Do 5dσ and 5gσ cross in AlH¹³⁺?

An electron in ℝ³ has H = −½Δ − 13/r_A − 1/r_B in atomic units, with A and B fixed R apart. In ξ = (r_A+r_B)/R and η = (r_B−r_A)/R, the level 5dσ has axial angular momentum m = 0, 2 nodes in ξ and 2 nodes in η, and 5gσ has m = 0, no node in ξ and 4 nodes in η (the names are those of the united atom). Are their energies E(R) ever equal?

Bounds are rounded outwards (lower ones down, upper ones up). The column "apart by at least" and the percentage come from the printed bounds.

5dσ starts from charge 14's 5d as −98/25 − 0.3883R². 3sσ, 4pσ and 5dσ never cross, so at large R they end at −169/18 (n = 3 on A), −169/32 (n = 4 on A) and −169/50 (n = 5 on A), 5dσ with parabolic numbers n₁ = 2, n₂ = 2. There it is about −169/50 − 1/R.
5gσ starts from charge 14's 5g as −98/25 − 0.05883R². 1sσ, 2pσ, 3dσ, 4fσ and 5gσ never cross, so at large R they end at −169/2 (n = 1 on A), −169/8 (n = 2 on A), −169/18 (n = 3 on A), −169/32 (n = 4 on A) and −169/50 (n = 5 on A), 5gσ with parabolic numbers n₁ = 0, n₂ = 4. There it is about −169/50 − 1/R − 30/(13R²).
These series put 5dσ lower at small R and 5gσ lower at large R.

With E = −2p²/R², 2r_Ar_B(H−E) is the sum of X = −∂(ξ²−1)∂ + p²(ξ²−1) − 14Rξ on ξ > 1 and Y = −∂(1−η²)∂ + p²(1−η²) − 12Rη on |η| < 1. 5dσ pairs X's third eigenvalue α with Y's third β, and 5gσ the lowest with the fifth. As α + β grows with p and vanishes at the level, a level is above a trial energy exactly when its α + β > 0 there. On Laguerre and Legendre series, X and Y are diagonal plus a sum of squares. Dropping the squares beyond a cut gives exact floors under α and β, and zeroing the coefficients beyond it gives ceilings.
At R = 0.7 and p = 0.99, 5dσ has α ≤ −8.14 and β ≤ 8.06, so α + β ≤ −0.08; 5gσ has α ≥ −20.7 and β ≥ 20.9, so α + β ≥ 0.2. So 5dσ < −2(0.99/0.7)² < 5gσ.
At R = 1.2 and p = 1.69, 5dσ has α ≥ −9.9 and β ≥ 10.1, so α + β ≥ 0.2; 5gσ has α ≤ −23.0 and β ≤ 22.8, so α + β ≤ −0.2. So 5gσ < −2(1.69/1.2)² < 5dσ.
Hence they cross between 0.7 and 1.2. At 1.2, cuts at N Laguerre and L Legendre terms give:
N | L | 5gσ | 5dσ | apart by at least | time
4 | 6 | [−4.45, −3.86] | [−4.01, −3.85] | overlap | 6 ms
4 | 8 | [−4.044, −4.025] | [−3.916, −3.865] | 0.109 | 5 ms
5 | 10 | [−4.028, −4.027] | [−3.906, −3.905] | 0.121 | 5 ms

Bisecting [0.7, 1.2], with cuts that enclose each level to 1/30 of their difference before rounding:
R | 5dσ | 5gσ | lower | N, L (each the larger of the two levels')
1 | [−3.959, −3.958] | [−3.989, −3.988] | 5gσ | 5, 9
0.8 | [−4.014, −4.012] | [−3.963, −3.961] | 5dσ | 5, 8
0.9 | [−3.987, −3.986] | [−3.974, −3.973] | 5dσ | 5, 9
0.95 | [−3.9728, −3.9727] | [−3.9812, −3.9809] | 5gσ | 5, 9
0.92 | [−3.9812, −3.9810] | [−3.9768, −3.9766] | 5dσ | 5, 9
0.94 | [−3.9756, −3.9754] | [−3.9797, −3.9795] | 5gσ | 5, 9
0.93 | [−3.97830, −3.97829] | [−3.97808, −3.97807] | 5dσ | 5, 10
0.935 | [−3.9770, −3.9768] | [−3.9788, −3.9787] | 5gσ | 5, 10
0.932 | [−3.97774, −3.97773] | [−3.97837, −3.97836] | 5gσ | 5, 10
A crossing lies in [0.93, 0.932], a range of 0.22%. The product RE falls as R grows, by the virial theorem, so the energy there is between 0.932×(−3.9778)/0.93 ≥ −3.987 and 0.93×(−3.9782)/0.932 ≤ −3.969, using long cuts for 5dσ's floor at 0.932 and its ceiling at 0.93.

There, uncertified, 5dσ has kinetic energy 3.72, ⟨ξ⟩ = 2.46 and ⟨η⟩ = −0.17 in its eigenfunctions of X and Y, and 5gσ has 4.11, 3.37 and −0.15, so the slopes differ by 0.39/0.930 ≈ 0.42. Both have m = 0, yet the non-crossing rule fails, because α is a further conserved quantity: about −9.09 for 5dσ and −21.7 for 5gσ.

Since RE falls, on a stretch [x, y] the difference 5dσ − 5gσ is at least (y × 5dσ's floor at y − x × 5gσ's ceiling at x)/y:
on [2.18, 2.5], (2.18×4.39 − 2.5×3.72)/2.5 ≥ 0.108;
on [1.96, 2.18], (1.96×4.31 − 2.18×3.75)/2.18 ≥ 0.125;
on [1.8, 1.96], (1.8×4.24 − 1.96×3.78)/1.96 ≥ 0.113;
on [1.68, 1.8], (1.68×4.18 − 1.8×3.8)/1.8 ≥ 0.101;
on [1.58, 1.68], (1.58×4.14 − 1.68×3.82)/1.68 ≥ 0.0735;
on [1.496, 1.58], (1.496×4.11 − 1.58×3.83)/1.58 ≥ 0.0614;
on [1.427, 1.496], (1.427×4.09 − 1.496×3.85)/1.496 ≥ 0.0513;
on [1.2, 1.209], (1.2×4.02 − 1.209×3.91)/1.209 ≥ 0.0800.
With 5 more such stretches, not shown, that excludes a crossing from 1.2 to 2.5.